Rotating before bounding: the XY model on a triangle

Each site has a spin ½ with Pauli matrices X, Y, Z, and a string is a product of these. Enclose the lowest eigenvalue E₀ of
  (a) H = −X₁X₂ − X₁X₃ − X₂X₃ − Y₁Y₂ − Y₁Y₃ − Y₂Y₃
  (b) H = −X₁X₂ − X₁X₃ − X₂X₃ − 4Y₁Y₂ − 4Y₁Y₃ − Y₂Y₃
  (c) H = −X₁X₂ − X₁X₃ − X₂X₃ − 2Y₁Y₂ − 2Y₁Y₃ − 2Y₂Y₃

Bounds, including intermediate ones, are rounded outwards (lower ones down, upper ones up). Percentages come from the rounded numbers as printed.

(a) A sum Σ aP of mutually anticommuting strings squares to Σ a², so it is at least −√(Σ a²). Splitting the terms into such groups,
  −X₁X₂ − Y₁Y₃ ≥ −√(1 + 1) = −√2
  −Y₁Y₂ − X₂X₃ ≥ −√(1 + 1) = −√2
  −X₁X₃ − Y₂Y₃ ≥ −√(1 + 1) = −√2
and E₀ ≥ −3√2 ≥ −4.2427.

A unitary U = exp(iθG/2) keeps the spectrum but changes this bound, so G and θ can be chosen to improve it. A string P that anticommutes with G becomes U†PU = cP + i·sPG, where c = cos θ and s = sin θ. G = Y₁Z₂X₃ with c = 0.6, s = −0.8 sends
  −X₁X₃ → −0.6X₁X₃ − 0.8Z₁Z₂, −X₂X₃ → −0.6X₂X₃ + 0.8Y₁Y₂, −Y₁Y₂ → −0.6Y₁Y₂ − 0.8X₂X₃, −Y₁Y₃ → −0.6Y₁Y₃ + 0.8Z₂Z₃
and gives H′ = −X₁X₂ − 0.6X₁X₃ − 0.8Z₁Z₂ − 1.4X₂X₃ + 0.2Y₁Y₂ − 0.6Y₁Y₃ + 0.8Z₂Z₃ − Y₂Y₃.
G = Z₁X₂Y₃ with c = 0.6, s = −0.8 sends
  −X₁X₂ → −0.6X₁X₂ + 0.8Y₁Y₃, −0.8Z₁Z₂ → −0.48Z₁Z₂ − 0.64Y₂Y₃, −1.4X₂X₃ → −0.84X₂X₃ − 1.12Z₁Z₃, −0.6Y₁Y₃ → −0.36Y₁Y₃ − 0.48X₁X₂, −Y₂Y₃ → −0.6Y₂Y₃ + 0.8Z₁Z₂
and gives H″ = −1.08X₁X₂ + 0.44Y₁Y₃ − 0.6X₁X₃ + 0.32Z₁Z₂ − 1.24Y₂Y₃ − 0.84X₂X₃ − 1.12Z₁Z₃ + 0.2Y₁Y₂ + 0.8Z₂Z₃.

Grouping again,
  −1.08X₁X₂ − 1.12Z₁Z₃ − 1.24Y₂Y₃ ≥ −1.99
  0.32Z₁Z₂ − 0.84X₂X₃ + 0.44Y₁Y₃ ≥ −1.001
  0.2Y₁Y₂ − 0.6X₁X₃ + 0.8Z₂Z₃ ≥ −1.02
so E₀ ≥ −4.011.

For an upper bound, use the original H and take the state (unnormalized, with Z = 1 on ↑):
  |↑↓↓⟩ + |↓↑↓⟩ + |↓↓↑⟩ on sites 1, 2 and 3, with ⟨X₁X₂⟩ = ⟨X₁X₃⟩ = ⟨Y₁Y₂⟩ = ⟨Y₁Y₃⟩ = ⟨X₂X₃⟩ = ⟨Y₂Y₃⟩ = 2/3
This gives ⟨H⟩ = −2/3 − 2/3 − 2/3 − 2/3 − 2/3 − 2/3 = −4.

Hence −4.011 ≤ E₀ ≤ −4, a gap of 0.28% of the trial energy's depth below the spectrum's mean (at 0). Numerically (uncertified) E₀ ≈ −4.0000, so the lower bound has all of the slack.

(b) Grouping the terms,
  −X₁X₂ − 4Y₁Y₃ ≥ −√(1 + 16) = −√17
  −4Y₁Y₂ − X₂X₃ ≥ −√(16 + 1) = −√17
  −X₁X₃ − Y₂Y₃ ≥ −√(1 + 1) = −√2
and E₀ ≥ −√2 − 2√17 ≥ −9.6605.

G = Z₁Y₂X₃ with c = 0.96, s = 0.28 sends
  −X₁X₃ → −0.96X₁X₃ − 0.28Y₁Y₂, −X₂X₃ → −0.96X₂X₃ + 0.28Z₁Z₂, −4Y₁Y₂ → −3.84Y₁Y₂ + 1.12X₁X₃, −Y₂Y₃ → −0.96Y₂Y₃ − 0.28Z₁Z₃
and gives H′ = −X₁X₂ + 0.16X₁X₃ − 4.12Y₁Y₂ − 0.96X₂X₃ + 0.28Z₁Z₂ − 4Y₁Y₃ − 0.96Y₂Y₃ − 0.28Z₁Z₃.

Grouping again,
  −X₁X₂ − 4Y₁Y₃ ≥ −4.124
  0.28Z₁Z₂ + 0.16X₁X₃ − 0.96Y₂Y₃ ≥ −1.013
  −4.12Y₁Y₂ − 0.96X₂X₃ − 0.28Z₁Z₃ ≥ −4.24
so E₀ ≥ −9.377.

For an upper bound, use the original H and take the state:
  2|↑↑↑⟩ − 3|↑↓↓⟩ − 3|↓↑↓⟩ − 3|↓↓↑⟩ on sites 1, 2 and 3, with ⟨X₁X₂⟩ = ⟨X₁X₃⟩ = ⟨X₂X₃⟩ = 6/31, ⟨Y₁Y₂⟩ = ⟨Y₁Y₃⟩ = ⟨Y₂Y₃⟩ = 30/31
This gives ⟨H⟩ = −6/31 − 6/31 − 6/31 − 4·(30/31) − 4·(30/31) − 30/31 = −288/31 ≤ −9.2903.

Hence −9.377 ≤ E₀ ≤ −9.2903, a gap of 0.93% of the trial energy's depth below the spectrum's mean (at 0). Numerically E₀ ≈ −9.3066, so the lower bound has 81% of the slack.

(c) Grouping the terms,
  −X₁X₂ − 2Y₁Y₃ ≥ −√(1 + 4) = −√5
  −2Y₁Y₂ − X₂X₃ ≥ −√(4 + 1) = −√5
  −X₁X₃ − 2Y₂Y₃ ≥ −√(1 + 4) = −√5
and E₀ ≥ −3√5 ≥ −6.7083.

G = Y₁Z₂X₃ with c = 0.6, s = −0.8 sends
  −X₁X₃ → −0.6X₁X₃ − 0.8Z₁Z₂, −X₂X₃ → −0.6X₂X₃ + 0.8Y₁Y₂, −2Y₁Y₂ → −1.2Y₁Y₂ − 1.6X₂X₃, −2Y₁Y₃ → −1.2Y₁Y₃ + 1.6Z₂Z₃
and gives H′ = −X₁X₂ − 0.6X₁X₃ − 0.8Z₁Z₂ − 2.2X₂X₃ − 0.4Y₁Y₂ − 1.2Y₁Y₃ + 1.6Z₂Z₃ − 2Y₂Y₃.
G = Z₁X₂Y₃ with c = 0.6, s = −0.8 sends
  −X₁X₂ → −0.6X₁X₂ + 0.8Y₁Y₃, −0.8Z₁Z₂ → −0.48Z₁Z₂ − 0.64Y₂Y₃, −2.2X₂X₃ → −1.32X₂X₃ − 1.76Z₁Z₃, −1.2Y₁Y₃ → −0.72Y₁Y₃ − 0.96X₁X₂, −2Y₂Y₃ → −1.2Y₂Y₃ + 1.6Z₁Z₂
and gives H″ = −1.56X₁X₂ + 0.08Y₁Y₃ − 0.6X₁X₃ + 1.12Z₁Z₂ − 1.84Y₂Y₃ − 1.32X₂X₃ − 1.76Z₁Z₃ − 0.4Y₁Y₂ + 1.6Z₂Z₃.

Grouping again,
  −1.56X₁X₂ − 1.76Z₁Z₃ − 1.84Y₂Y₃ ≥ −2.987
  1.12Z₁Z₂ − 1.32X₂X₃ + 0.08Y₁Y₃ ≥ −1.733
  −0.4Y₁Y₂ − 0.6X₁X₃ + 1.6Z₂Z₃ ≥ −1.755
so E₀ ≥ −6.475.

For an upper bound, use the original H and take the state:
  |↑↑↑⟩ − 2|↑↓↓⟩ − 2|↓↑↓⟩ − 2|↓↓↑⟩ on sites 1, 2 and 3, with ⟨X₁X₂⟩ = ⟨X₁X₃⟩ = ⟨X₂X₃⟩ = 4/13, ⟨Y₁Y₂⟩ = ⟨Y₁Y₃⟩ = ⟨Y₂Y₃⟩ = 12/13
This gives ⟨H⟩ = −4/13 − 4/13 − 4/13 − 2·(12/13) − 2·(12/13) − 2·(12/13) = −84/13 ≤ −6.4615.

Hence −6.475 ≤ E₀ ≤ −6.4615, a gap of 0.21% of the trial energy's depth below the spectrum's mean (at 0). Numerically E₀ ≈ −6.4641, so the lower bound has 81% of the slack.